Searching for the best lower bound from a fixed number of operators: 6 electrons in 4 orbitals of nitrosyl chloride with its N–Cl bond stretched to 2.35 Å

Nitrosyl chloride (ClNO, SMILES O=NCl), with its N–Cl bond stretched from 1.79 to 2.35 Å. Bond lengths in Å: O–N 1.16. We keep 6 electrons in 4 atom-centred combinations of RHF/cc-pVDZ orbitals, and freeze the other 26. They are 1 = p(O), 2 = p(N), 3 = p(Cl), 4 = p(Cl→N).

Let a_p and b_p remove an up and a down electron from orbital p, and E_pq = a_p†a_q + b_p†b_q. Then H = Σ h_pq E_pq + ½ Σ (pq|rs) (E_pq E_rs − δ_qr E_ps) is defined by these rounded integrals, with h_pq = h_qp and (pq|rs) = (qp|rs) = (rs|pq). Any others are set to zero. That can drop small repulsion integrals, apart from their mean field, which we add to h. With that and the rounding, this H is only a model of the active space. Energies are in millihartree.
h11 = −2250, h22 = −2152, h33 = −2085, h44 = −2191, h12 = −177, h13 = −3, h14 = 2, h23 = −7, h24 = 89, h34 = 13
(11|11) = 836, (11|22) = 398, (11|33) = 173, (11|44) = 191, (22|22) = 765, (22|33) = 229, (22|44) = 278, (33|33) = 520, (33|44) = 468, (44|44) = 542
(12|12) = 6, (24|24) = 6, (34|34) = 31
(11|12) = −2, (11|13) = −5, (11|23) = 2, (11|24) = 5, (11|34) = −6, (22|12) = −2, (22|24) = 15, (22|34) = −2, (33|14) = −4, (44|12) = −2, (44|14) = −4, (44|24) = −7

E₀ is the lowest energy of this finite-basis H for N↑ = 3 up and N↓ = 3 down electrons. Write u_p = a_p†a_p and d_p = b_p†b_p for the occupations. ⟨H⟩ is linear in the moments, the expectation values of normal-ordered products, which make up the reduced density matrices (RDMs). As H is real, we can take the state to be real, so that a product and its adjoint have the same moment. We also average every state over exchanging up and down, so that ⟨d1⟩ = ⟨u1⟩ and so on. Minimizing ⟨H⟩ over all values of the moments that meet a chosen set of necessary conditions is a semidefinite program, and gives a lower bound (the variational 2-RDM method, or bootstrap).

The N-representability conditions that we impose are:
- Sum rules: ⟨(N↑ − 3)X⟩ = ⟨(N↓ − 3)X⟩ = 0, where X is 1, a_p†a_q or b_p†b_q.
- Box bounds: a product of occupations has a moment between 0 and 1, and any other moment is within ±0.5.
- ⟨A†A⟩ ≥ 0 for each single operator A that is a product of one or two creators or annihilators.
- The square O†O has ⟨O†O⟩ ≥ 0 for every real combination O of the operators in a chosen basis, so that their moment matrix ⟨A†B⟩ is positive semidefinite. It has a block for each way of changing N↑ and N↓, up to exchanging them: a†a (with b†b and 1), a†b, aa, ba, a†a†, a†b†, a and a†. Complete blocks give the P (pair), Q (hole pair) and G (particle–hole) conditions. With only two holes, Q alone would already be exact.

This H is small enough to diagonalize, so we do that first. To make a trial state, we take the main kets of the exact lowest state, and optimize and round their amplitudes. This trial state, which we don't normalize, gives an upper bound. In its kets, pq creates the singlet pair a_p†b_q† + a_q†b_p†, and pp creates a_p†b_p†.
ψ = 50|11 24 33⟩ − 41|11 33 44⟩ − 30|12 33 44⟩ − 28|14 22 33⟩ − 16|11 22 33⟩ − 10|22 33 44⟩
Its energy is U ≈ −8369.158, and its correlation energy, counted from the determinant of its most occupied natural orbitals, is 43. The orbitals hold 1.66, 1.02, 2.00 and 1.32 electrons. By the gap we mean U minus the lower bound, and by a gain or loss a rise or fall of the lower bound. We also solve with complete blocks beforehand, and use that bound and E₀ to judge our progress and decide when to stop.

We start with the operators that act on a single orbital:
Complete blocks: a, a†
Block a†a: 1, u1, u2, u3, u4, d1, d2, d3, d4
Block a†b: a1†b1, a2†b2, a3†b3, a4†b4
Block ba: b1a1, b2a2, b3a3, b4a4
Block a†b†: a1†b1†, a2†b2†, a3†b3†, a4†b4†
The bound is then −8581.4.

We may add 6 operators, and want the smallest gap. We first choose them greedily. At each step we look for single operators or small groups that would rule out the current minimizer, and shortlist them, mainly by cheap estimates that use ψ. We try each candidate by solving again, and keep the one that raises the bound most per operator. Those that we show or work through are picked afterwards: the winner, and a sample that favours large gains and violations. Choices are made before rounding, and ties or very near ties are broken arbitrarily. Gains, losses and computed bounds follow from the rounded gaps, so a very small gain or loss shows as zero. Moments, matrix entries, weights and other diagnostics are each rounded from unrounded values, so they can disagree in the last digits, or show as zero when small. Numbers are computed in floating point unless they are called proved. Proved bounds are rounded outwards, and the windows between them come from the printed numbers, as do percentages. By the minimizer we mean the optimal moments, taken near their analytic centre if they aren't unique.

The dual solution is a certificate: it writes ⟨H⟩ as the bound plus nonnegative terms, such as weighted squares. A term's slack is its value in ψ, so the slacks add up to the gap and show where the bound, or ψ, falls short. In a tight certificate, an operator's square can therefore have a large weight only if the operator nearly annihilates ψ. A certificate's split into squares isn't unique, so squares that we quote in different places can come from different splits.

Step 1. The gap is 212.2. We try 51 candidates, and show 11.
Slack in each block or other part of the certificate, leaving out any that rounds to zero: box bounds 115, single operators 34, a†a 4, a†b 12, ba 2, a†b† 25, a† 20.
Terms with most slack, taking at most one from each block: 88(0.5 + ⟨d2a2†a4⟩) has 30; the square of a4†b4† + 0.93 a2†b2† + 0.72 a1†b1† + 0.12 a3†b3† with weight 69 has 25; the square of a2† − 0.84 a4† + 0.56 a1† + … with weight 216 has 16.
(a) The minimizer has ⟨u1a3†a4⟩ = 0.5 (0.00 in ψ; coefficient −24 in ⟨H⟩, counting every term with this moment), ⟨d3a3†a4⟩ = −0.5 (0.00 in ψ; coefficient 0 in ⟨H⟩), ⟨u1⟩ = 0.81, ⟨u3⟩ = 0.99, ⟨u4⟩ = 0.70, ⟨u1d3⟩ = 0.80 and ⟨u3u4⟩ = 0.69. For O = a3†a4 − 0.7 u1 + 0.6 d3,
⟨O†O⟩ = [⟨u4⟩ − ⟨u3u4⟩] + 0.49⟨u1⟩ + 0.36⟨u3⟩ − 1.4⟨u1a3†a4⟩ + 1.2⟨d3a3†a4⟩ − 0.84⟨u1d3⟩ = 0.01 + 0.40 + 0.36 − 0.70 − 0.60 − 0.67 = −1.20, against 0.07 in ψ.
Adding a3†a4 would constrain ⟨d1a3†a4⟩, ⟨u1a3†a4⟩, ⟨u2a3†a4⟩, ⟨d3a3†a4⟩ and 2 more, whose box-bound terms have slack 10 + 4 + 4 + 2 + 4 = 24. It gains 22.7.
(b) The minimizer has ⟨d2a2†a4⟩ = −0.5 (−0.16 in ψ; coefficient 60 in ⟨H⟩), ⟨u2d2⟩ = 0 (0.18 in ψ) and ⟨u2d4⟩ = 0.5. For O = b2a2 + 0.6 b4a2,
⟨O†O⟩ = ⟨u2d2⟩ + 0.36⟨u2d4⟩ + 1.2⟨d2a2†a4⟩ = 0.00 + 0.18 − 0.60 = −0.42, against 0.14 in ψ.
Adding b4a2 would constrain ⟨d2a2†a4⟩, whose box-bound term has slack 30. It gains 34.6.
Gains from other candidates: a2†a4 → 53.4; b3†b4 → 22.7; a1†b2 → 4.8; a1†b3 → 6.0; a4†b2 → 49.0; b4a2 and b2a4 → 43.5; b2a4 → 34.6; a2†b4† → 24.2; a4†b2† → 24.2.
We keep a2†a4, which moves an electron from p(Cl→N) to p(N).

Step 2. The gap is 158.8. We try 51 candidates, and show 12.
Slack by part: box bounds 66, single operators 29, a†a 21, a†b 12, ba 1, a†b† 24, a† 6.
Terms with most slack: the square of a2†b2† + 0.85 a4†b4† + 0.77 a1†b1† + 0.12 a3†b3† with weight 65 has 24; the square of u4 − 0.86 a2†a4 − 0.29 u2 − 0.73 + … with weight 193 has 19; the square of a2†b2† with weight 95 has 15.
(a) The minimizer has ⟨d2a2†a4⟩ = 0 (−0.16 in ψ; coefficient 60 in ⟨H⟩) and ⟨u2d4⟩ = 0.5 (0.41 in ψ). For A = a4†a2, B = d2, C = u4 and D = u1,
⟨A†A⟩ = ⟨u2⟩ − ⟨u2u4⟩ = 0.33
⟨A†B⟩ = ⟨d2a2†a4⟩ = 0, ⟨B†B⟩ = ⟨u2⟩ = 0.5
⟨A†C⟩ = ⟨a2†a4⟩ = −0.40, ⟨B†C⟩ = ⟨u2d4⟩ = 0.5, ⟨C†C⟩ = ⟨u4⟩ = 0.67
⟨A†D⟩ = ⟨u1a2†a4⟩ = −0.40, ⟨B†D⟩ = ⟨u1d2⟩ = 0.5, ⟨C†D⟩ = ⟨u1u4⟩ = 0.51, ⟨D†D⟩ = ⟨u1⟩ = 0.83
So O = A − 0.9B + 0.7C + 0.5D has ⟨O†O⟩ = −0.41, against 0.16 in ψ.
Adding a4†a2 gains 40.6.
(b) The minimizer has ⟨d1a1†a4⟩ = −0.15 (0.19 in ψ; coefficient 0 in ⟨H⟩), ⟨d3a1†a4⟩ = 0.5 (0.21 in ψ; coefficient −16 in ⟨H⟩), ⟨u1⟩ = 0.83, ⟨u3⟩ = 0.99, ⟨u4⟩ = 0.67, ⟨u1u3⟩ = 0.83 and ⟨u1u4⟩ = 0.51. For O = b1†b4 − 0.8 u3 + 0.7 u1,
⟨O†O⟩ = [⟨u4⟩ − ⟨u1u4⟩] + 0.64⟨u3⟩ + 0.49⟨u1⟩ − 1.6⟨d3a1†a4⟩ + 1.4⟨d1a1†a4⟩ − 1.12⟨u1u3⟩ = 0.16 + 0.63 + 0.41 − 0.80 − 0.21 − 0.93 = −0.74, against 0.21 in ψ.
Adding b1†b4 would constrain ⟨d4a1†a4⟩, ⟨u3a1†a4⟩ and ⟨d3a1†a4⟩, whose box-bound terms have slack 5 + 5 + 5 = 15. It gains 12.7.
Gains from other candidates: a1†a3 → 7.1; a3†a4 → 26.6; b3†b1 → 9.4; b3†b4 → 23.0; b4†b2 → 32.4; a1†b2 → 4.4; a1†b4 → 4.3; a2†b4 → 17.7; a1†a3† and a1†a4† → 8.0; a4†b2† → 39.3.
We keep a4†a2, which moves an electron from p(N) to p(Cl→N).

In tables, O combines the new operators, and perhaps some already in the basis, so that its square has a negative average at the minimizer.

Step 3. The gap is 118.2. We try 52 candidates, and show 8.
Slack by part: box bounds 65, a†a 19, a†b 13, a†b† 13, a† 8.
Terms with most slack: the square of u2 + 0.92 d2 + 0.79 a2†a4 − 0.75 u4 + … with weight 157 has 18; the square of a1†b1† + 0.53 a4†b4† + 0.07 a3†b3† + … with weight 357 has 13; the square of a3†b3 − 0.68 a4†b4 + 0.55 a2†b2 − 0.24 a1†b1 with weight 23 has 10.
The off-diagonal moments that lower the minimizer's energy most, relative to ψ, are ⟨a1†a2⟩ = 0.33 (0.28 in ψ; coefficient −708 in ⟨H⟩), ⟨u1a3†a4⟩ = 0.5 (0.00 in ψ; coefficient −24 in ⟨H⟩) and ⟨d1a3†a4⟩ = 0.5 (0.00 in ψ; coefficient −24 in ⟨H⟩).
The minimizer has ⟨u1a3†a4⟩ = 0.5 (0.00 in ψ; coefficient −24 in ⟨H⟩), ⟨d3a3†a4⟩ = −0.5 (0.00 in ψ; coefficient 0 in ⟨H⟩), ⟨u1⟩ = 0.77, ⟨u3⟩ = 0.99, ⟨u4⟩ = 0.73, ⟨u1d3⟩ = 0.75 and ⟨u3u4⟩ = 0.71. For O = a3†a4 − 0.7 u1 + 0.6 d3,
⟨O†O⟩ = [⟨u4⟩ − ⟨u3u4⟩] + 0.49⟨u1⟩ + 0.36⟨u3⟩ − 1.4⟨u1a3†a4⟩ + 1.2⟨d3a3†a4⟩ − 0.84⟨u1d3⟩ = 0.02 + 0.38 + 0.36 − 0.70 − 0.60 − 0.63 = −1.17, against 0.07 in ψ.
Adding a3†a4 would constrain ⟨d1a3†a4⟩, ⟨u2a3†a4⟩, ⟨u4a2†a3⟩, ⟨u1a3†a4⟩ and 3 more, whose box-bound terms have slack 9 + 4 + 4 + 4 + 7 = 28. It gains 26.5.
Other candidates:
add | O | ⟨O†O⟩ | in ψ | gain
a2†a1 | a2†a1 − d1 + 0.9 d3 | −1.2 | 0.64 | 12.6
a3†a1 | a3†a1 − 0.7 d1 + 0.5 d3 | −0.79 | 0.076 | 9.2
a4†a1 | a4†a1 − 0.8 u3 + 0.8 d1 | −0.67 | 0.41 | 14.6
b3†b4 | b3†b4 − 0.7 u1 + 0.6 u3 | −1.2 | 0.07 | 22.7
a3†b4 | a3†b3 − a3†b4 | −1.0 | 0 | 7.4
a1†a2†, a1†a3†, a1†a4† | a1†a3† + 0.7 a1†a2† − 0.7 a1†a4† | −1.3 | 0 | 11.6
a4†b3† | a3†b3† + a4†b3† | −1.0 | 0 | 8.0
We keep a3†a4, which moves an electron from p(Cl→N) to p(Cl). Since a3†a4 puts an electron into the nearly full p(Cl), it nearly annihilates ψ, and its square averages to about 0 there. The new certificate has a3†a4 in the square of a3†a4 − 0.33 d1 − 0.23 a4†a2 + 0.18 u2 + …, with weight 36, and its cross terms with a3†a4 supply all of the coefficient −24 of ⟨d1a3†a4⟩ in ⟨H⟩.

Step 4. The gap is 91.7. We try 51 candidates, and show 15.
(a) The minimizer has ⟨d4a1†a4⟩ = 0.5 (0.17 in ψ; coefficient −16 in ⟨H⟩), ⟨d1a1†a4⟩ = −0.19 (0.19 in ψ; coefficient 0 in ⟨H⟩), ⟨u4a1†a2⟩ = 0.5 (0.28 in ψ; coefficient −8 in ⟨H⟩), ⟨u1⟩ = 0.77, ⟨u4⟩ = 0.73, ⟨u1u4⟩ = 0.50, ⟨u2u4⟩ = 0.25, ⟨d1a2†a4⟩ = −0.27 and ⟨d4a2†a4⟩ = −0.14. For O = a1†a4 + 0.6 a2†a4 − 0.6 d4 + 0.5 d1,
⟨O†O⟩ = [⟨u4⟩ − ⟨u1u4⟩] + 0.36[⟨u4⟩ − ⟨u2u4⟩] + 0.36⟨u4⟩ + 0.25⟨u1⟩ − 1.2⟨u4a1†a2⟩ − 1.2⟨d4a1†a4⟩ + ⟨d1a1†a4⟩ − 0.72⟨d4a2†a4⟩ + 0.6⟨d1a2†a4⟩ − 0.6⟨u1u4⟩ = 0.86 (diagonal) − 1.75 (cross terms) = −0.89, against 0.18 in ψ.
Adding a1†a4 gains 15.0.
(b) The minimizer has ⟨u4⟩ = 0.732 (0.66 in ψ), ⟨a3†a4⟩ = 0.043 (0.00 in ψ; coefficient 52 in ⟨H⟩), ⟨u3⟩ = 0.976, ⟨u3d4⟩ = 0.708, ⟨u4d4⟩ = 0.464 and ⟨d4a3†a4⟩ = −0.002. For O = a3†b4† + a4†b4†,
⟨O†O⟩ = [1 − ⟨u3⟩ − ⟨u4⟩ + ⟨u3d4⟩] + [1 − 2⟨u4⟩ + ⟨u4d4⟩] + 2[⟨d4a3†a4⟩ − ⟨a3†a4⟩] = 0.000 + 0.000 − 0.090 = −0.090, against 0.025 in ψ.
Adding a3†b4† gains 0.8.
(c) The minimizer has ⟨d1a1†a3⟩ = 0.5 (0.00 in ψ; coefficient −20 in ⟨H⟩), ⟨u1d1⟩ = 0.54, ⟨u1d3⟩ = 0.75 and ⟨a1†a3⟩ = −0.07. For O = a1†b1† − a3†b1†,
⟨O†O⟩ = [1 − 2⟨u1⟩ + ⟨u1d1⟩] + [1 − ⟨u1⟩ − ⟨u3⟩ + ⟨u1d3⟩] − 2[⟨d1a1†a3⟩ − ⟨a1†a3⟩] = 0.00 + 0.00 − 1.14 = −1.14, against 0.01 in ψ.
Adding a3†b1† gains 9.8.
Gains from other candidates: a1†a2 → 12.5; a2†a1 → 12.6; a3†a1 → 13.6; b1†b2 → 7.8; b3†b1 → 8.7; b4†b1 → 13.0; a2†b3 → 0.0; a3†b1 → 8.3; a4†b2 → 7.8; a1†a2†, a1†a4† and a2†a4† → 6.0; a1†a3† and a3†a4† → 4.7; a4†b2† → 5.0.
We keep a1†a4, which moves an electron from p(Cl→N) to p(O). The operator a1†a4 + 0.6 a2†a4 puts an electron into the bonding combination of p(O) and p(N), φ1 + 0.6φ2 (where φ_p is orbital p), which already holds 0.99 up electrons. So its square averages to only 0.0093 in ψ, against 0.17 for a1†a4 alone. The new certificate has a1†a4 in the square of a1†a4 + 0.98 u2 + 0.49 a2†a4 − 2.84 + …, with weight 8.2, and its cross terms with a1†a4 supply all of the coefficient −8 of ⟨u4a1†a2⟩ in ⟨H⟩.

Steps 5 and 6, showing only what we keep:
step | gap | add | O | ⟨O†O⟩ | in ψ | gain
5 | 76.7 | a1†b3† | a1†b1† − a1†b3† | −1.1 | 0.01 | 9.9
6 | 66.8 | a2†a1 | a2†a1 − u3 + d3 | −1.5 | 0.49 | 8.1

With 6 operators added, the bound is −8427.9 and the gap is 58.7.

Later choices can make earlier ones redundant, so we next try swaps. We take out each of the added operators in turn, try up to 20 likely others in its place, and list the best of them. For up to seven rounds we make the best swap, unless it gains very little. After the first round, a table may show only the best swap and a random sample of the others.

Swap 1. The gap is 58.7.
Terms with most slack: the square of u2 + 0.79 d2 + 0.78 a2†a4 − 0.97 + … with weight 167 has 17; the square of a1†b1† + 0.56 a4†b4† + 0.07 a3†b3† + … with weight 349 has 13; the square of a3†b3 − 0.74 a4†b4 + 0.54 a2†b2 − 0.23 a1†b1 with weight 23 has 11.
take out | gap without it | put in | gap then
a1†a4 | 69.2 | a1†a2 | 55.5
a2†a1 | 66.8 | b2†b1 | 58.7
a2†a4 | 134.4 | a4†b2 | 66.7
a3†a4 | 84.9 | b3†b4 | 62.1
a4†a2 | 100.8 | a2†b4† | 61.6
a1†b3† | 68.6 | a1†b2† | 54.8
Without a1†b3†, the minimizer has ⟨d2a1†a2⟩ = 0.09 (0.16 in ψ; coefficient −8 in ⟨H⟩), ⟨a1†a2⟩ = 0.33 (0.28 in ψ; coefficient −708 in ⟨H⟩), ⟨u2d2⟩ = 0.13 (0.18 in ψ), ⟨u1⟩ = 0.76, ⟨u2⟩ = 0.529 and ⟨u1d2⟩ = 0.46. For O = a2†b2† + 0.8 a1†b2†,
⟨O†O⟩ = [1 − 2⟨u2⟩ + ⟨u2d2⟩] + 0.64[1 − ⟨u1⟩ − ⟨u2⟩ + ⟨u1d2⟩] + 1.6[⟨d2a1†a2⟩ − ⟨a1†a2⟩] = 0.07 + 0.11 − 0.38 = −0.20, against 0.028 in ψ.
We swap a1†b3† for a1†b2†.

Swap 2. The gap is 54.8.
take out | gap without it | put in | gap then
a1†a4 | 69.3 | a1†b3† | 55.6
a2†a1 | 75.0 | a1†a2 | 54.9
a2†a4 | 127.4 | a4†b2† | 62.5
a3†a4 | 81.3 | b3†b4 | 58.5
a4†a2 | 88.8 | a4†a1 | 62.8
a1†b2† | 68.6 | a2†b1† | 54.8
These swaps would gain very little, if anything, so we stop.

A greedy search favours the blocks that it has already opened. So for each block that lacks more than 4 operators at the start, we also try filling it first, and using the others only once it stops gaining. In both stages we undo any last steps that gain little per operator. These are the operators picked, with the gap after each:
Block a†a first: a2†a4 → 158.8; a4†a2 → 118.2; a3†a4 → 91.7; a1†a4 → 76.7; a3†a1 → 67.6; a2†a1 → 58.9.
Block a†b first: a4†b2 → 163.2; a2†b4 → 119.6; a2†b1, a3†b1, a3†b2 and a4†b1 → 74.2.
Block aa first: a3a2, a4a2 and a4a3 → 204.9; a2a1 and a4a1 → 198.0; a3a1 → 194.0.
Block ba first: b4a2 → 177.6; b2a4 → 168.7; b4a1 → 164.9; b2a1 → 159.1; b1a2 → 156.4; a2†b4† → 109.0.
Block a†a† first: a1†a2†, a1†a3† and a1†a4† → 198.0; a2†a4† → 192.3; a2†a4 → 140.8; a4†a2 → 100.5.
Block a†b† first: a2†b4† → 188.0; a1†b3†, a2†b3† and a4†b3† → 141.6; a3†b4† → 135.6; a1†b4† → 131.3.
We also try a beam search, with a tighter shortlist. It extends each basis by only its most promising candidates, and keeps the best four such bases of each size, counting those with equal gaps as one. It ends with the same operators as the greedy search.

We can also work downwards, by completing blocks and then repeatedly dropping the new operators that the certificate needs least, until few enough are left:
blocks completed | new operators | gap with them all | left after pruning | gap
a†a | 24 | 19.35 | a3†a4, b1†b2, b2†b1, b2†b4, b3†b4, b4†b2 | 61.7
a†b | 12 | 31.3 | a1†b2, a1†b4, a2†b1, a2†b4, a4†b1, a4†b2 | 61.7
a†b† | 12 | 21.35 | a1†b3†, a2†b1†, a2†b3†, a4†b1†, a4†b2†, a4†b3† | 42.1
all | 72 | 0.085 | a1†b2†, a1†b3†, a1†b4†, a2†b3†, a2†b4†, a4†b3† | 34.1
We also try completing block ba, but even that doesn't beat the greedy choice, so we don't prune it.

The best choice that we kept is a1†b2†, a1†b3†, a1†b4†, a2†b3†, a2†b4† and a4†b3†, with a gap of 34.1 against the greedy 58.7. It has 1 operator in common with the greedy choice.

Completing every block, which gives all of P, Q and G, would leave a gap of 0.085. Adding the T1 and T2 conditions as well, ⟨O†O + OO†⟩ ≥ 0 for every cubic O, would leave 0.085.

The sum-of-squares certificate for the conditions that we chose, rounded to rational numbers and verified in exact arithmetic, proves E₀ ≥ −8403.3. These are some of its main squares:
weight | operator | slack
1125 | a1†b1† + 0.31 a1†b2† + … | 0.1
810 | a1†b4† + 0.43 a2†b4† − 0.24 a1†b2† + … | 0.03
764 | a3†b3† + 0.04 a4†b4† | 0.03
699 | a4†b4† − 0.31 a2†b4† + … | 0.04
684 | a1†b3† + 0.51 a2†b3† + … | <0.0001
41 | a1† + 0.39 a3† + 0.36 a2† + 0.29 a4† | 0.4
To see why a1†b1† and a1†b2† go together, note that a1†b1†|22 33 44⟩ = −a1†b2†|12 33 44⟩. These kets have amplitudes −10 and −30 in ψ, so they cancel in a1†b1† + 0.33 a1†b2†. Its square averages to less than 0.00001 in ψ, against 0.010 for a1†b1† alone.
The operator a1†b4† + 0.6 a2†b4† puts an electron into the bonding combination of p(O) and p(N), φ1 + 0.6φ2, which already holds 0.99 up electrons. So its square averages to only 0.00038 in ψ, against 0.075 for a1†b4† alone.
Since a3†b3† puts an electron into the nearly full p(Cl), it nearly annihilates ψ, and its square averages to about 0 there.

With the trial state, we have proved −8403.3 ≤ E₀ ≤ −8369.1, a window of 34.2, or 80% of ψ's correlation energy. Our earlier diagonalization gave E₀ ≈ −8369.2, so the lower bound is off by 34.1 and the upper by 0.1.